Which solvable potential comes closest to a sum of two powers?

In the continuum in three dimensions, H = −∇² + V(r) (ħ = 1, mass ½), with V(r) = r^(2/3) − 1/r^(2/3). With n radial nodes, bound the levels (n = 0, ℓ = 0), (n = 0, ℓ = 1), (n = 1, ℓ = 0) and (n = 1, ℓ = 1) by pointwise comparison with solvable potentials. Errors, in brackets, are relative to the kinetic energy.

Bounds are rounded outwards (lower ones down, upper ones up). Errors and the gap come from the printed numbers.

Let U be V plus the centrifugal term. If U − W ≥ c everywhere, min–max puts each level above c plus W's level, and U − W ≤ c puts it below. Each c is proved in interval arithmetic, for rounded parameters. Only some of the forms tried are listed. On each side the last is the best, leaving aside any that barely improves on a simpler one. Errors are measured from the middle of the node count's interval.

For n = 0, ℓ = 0, U = r^(2/3) − 1/r^(2/3), and a validated node count gives 1.2273 < E < 1.2274, with a kinetic energy near 0.731.
- The Coulomb form, W = s(s − 1)/r² − b/r, has the level −b²/(2n + 2s)². With s = 1 and b = 1.64: W = −1.64/r and U − W ≥ 1.6101, tightest at r ≈ 1.2. Adding −(1.64/2)² ≈ −0.6724 gives E ≥ 0.937 (40%).
- The Pöschl–Teller form, W = α²s(s − 1)/sinh²(αr) − α²b(b + 1) sech²(αr), has the level −α²(b − s − 2n)² if b > s + 2n. With α = 0.6, s = 0.84 and b = 2.09: W = −0.048384/sinh²(0.6r) − 2.324916 sech²(0.6r) and U − W ≥ 1.6878, tightest at r ≈ 0.49 and 2.0. Adding −(0.6·1.25)² ≈ −0.5625 gives E ≥ 1.125 (14%).
- From below, the search found no gain from moving s away from 1 in the Coulomb form.
- The oscillator form, W = s(s − 1)/r² + b²r², has the level b(4n + 2s + 1). With s = 1 and b = 0.479: W = 0.229441r² and U − W ≤ 0.0611, tightest at r ≈ 1.8. Adding 0.479·3 ≈ 1.4370 gives E ≤ 1.499 (37%).
- The trigonometric Rosen–Morse form, W = s(s − 1)α²/sin²(αr) − bα cot(αr), has the level −b²/(2n + 2s)² + α²(n + s)² inside a wall at π/α. With α = 0.65, s = 1.21 and b = 1.63: W = 0.10735725/sin²(0.65r) − 1.0595 cot(0.65r) and U − W ≤ 1.1416, tightest at r ≈ 0.57 and 2.3. Adding 0.7865² − (1.63/2.42)² ≈ 0.1649 gives E ≤ 1.307 (11%).
- From above, the search found no gain from moving s away from 1 in the oscillator form.
The gap is 25%. This is how far the two best curves lie from U:
r | 0.38 | 0.83 | 1.5 | 2.4 | 3.5
probability inside r | 2% | 15% | 49% | 84% | 98%
Pöschl–Teller, below | 0.054 | 0.075 | 0.037 | 0.027 | 0.322
trigonometric Rosen–Morse, above | 0.117 | 0.028 | 0.033 | 0.003 | 0.355

For n = 0, ℓ = 1, U = r^(2/3) − 1/r^(2/3) + 2/r², and a validated node count gives 2.1241 < E < 2.1242, with a kinetic energy near 0.816.
- Coulomb, with s = 2 and b = 3.52: W = 2/r² − 3.52/r and U − W ≥ 2.6988, tightest at r ≈ 2.3. Adding −(3.52/4)² ≈ −0.7744 gives E ≥ 1.924 (25%).
- Pöschl–Teller, with α = 0.28, s = 1.74 and b = 5.27: W = 0.10094784/sinh²(0.28r) − 2.59056336 sech²(0.28r) and U − W ≥ 3.0778, tightest at r ≈ 1.4 and 3.3. Adding −(0.28·3.53)² ≈ −0.9769 gives E ≥ 2.100 (3.0%).
- Oscillator, with s = 2 and b = 0.327: W = 2/r² + 0.106929r² and U − W ≤ 0.645, tightest at r ≈ 2.8. Adding 0.327·5 ≈ 1.6350 gives E ≤ 2.280 (19%).
- Trigonometric Rosen–Morse, with α = 0.37, s = 2.44 and b = 3.68: W = 0.48101184/sin²(0.37r) − 1.3616 cot(0.37r) and U − W ≤ 1.9009, tightest at r ≈ 1.4 and 3.4. Adding 0.9028² − (3.68/4.88)² ≈ 0.2464 gives E ≤ 2.148 (2.9%).

For n = 1, ℓ = 0, U = r^(2/3) − 1/r^(2/3), and a validated node count gives 2.5158 < E < 2.5159, with a kinetic energy near 0.911.
- Coulomb, with s = 1 and b = 3.52: W = −3.52/r and U − W ≥ 2.6988, tightest at r ≈ 2.3. Adding −(3.52/4)² ≈ −0.7744 gives E ≥ 1.924 (65%).
- Pöschl–Teller, with α = 0.34, s = 0.8 and b = 4.88: W = −0.018496/sinh²(0.34r) − 3.31707264 sech²(0.34r) and U − W ≥ 2.8963, tightest at r ≈ 0.50 and 3.9. Adding −(0.34·2.08)² ≈ −0.5001 gives E ≥ 2.396 (13%).
- Oscillator, with s = 1 and b = 0.266: W = 0.070756r² and U − W ≤ 1.0063, tightest at r ≈ 3.6. Adding 0.266·7 ≈ 1.8620 gives E ≤ 2.869 (39%).
- Trigonometric Rosen–Morse, with α = 0.41, s = 1.44 and b = 2.7: W = 0.10650816/sin²(0.41r) − 1.107 cot(0.41r) and U − W ≤ 1.9415, tightest at r ≈ 0.70 and 4.2. Adding 1.0004² − (2.7/4.88)² ≈ 0.6947 gives E ≤ 2.637 (13%).

For n = 1, ℓ = 1, U = r^(2/3) − 1/r^(2/3) + 2/r², and a validated node count gives 3.0741 < E < 3.0742, with a kinetic energy near 0.994.
- Coulomb, with s = 2 and b = 5.65: W = 2/r² − 5.65/r and U − W ≥ 3.4766, tightest at r ≈ 3.2. Adding −(5.65/6)² ≈ −0.8867 gives E ≥ 2.589 (49%).
- Pöschl–Teller, with α = 0.21, s = 1.72 and b = 8.23: W = 0.05461344/sinh²(0.21r) − 3.34996389 sech²(0.21r) and U − W ≥ 3.9294, tightest at r ≈ 1.3 and 5.1. Adding −(0.21·4.51)² ≈ −0.8970 gives E ≥ 3.032 (4.2%).
- Oscillator, with s = 2 and b = 0.229: W = 2/r² + 0.052441r² and U − W ≤ 1.2975, tightest at r ≈ 4.4. Adding 0.229·9 ≈ 2.0610 gives E ≤ 3.359 (29%).
- Trigonometric Rosen–Morse, with α = 0.29, s = 2.62 and b = 4.87: W = 0.35695404/sin²(0.29r) − 1.4123 cot(0.29r) and U − W ≤ 2.4728, tightest at r ≈ 1.4 and 5.2. Adding 1.0498² − (4.87/7.24)² ≈ 0.6496 gives E ≤ 3.123 (4.9%).

By these comparisons, the step from (n = 0, ℓ = 1) up to (n = 1, ℓ = 0) is between 0.24 and 0.54, which proves their order.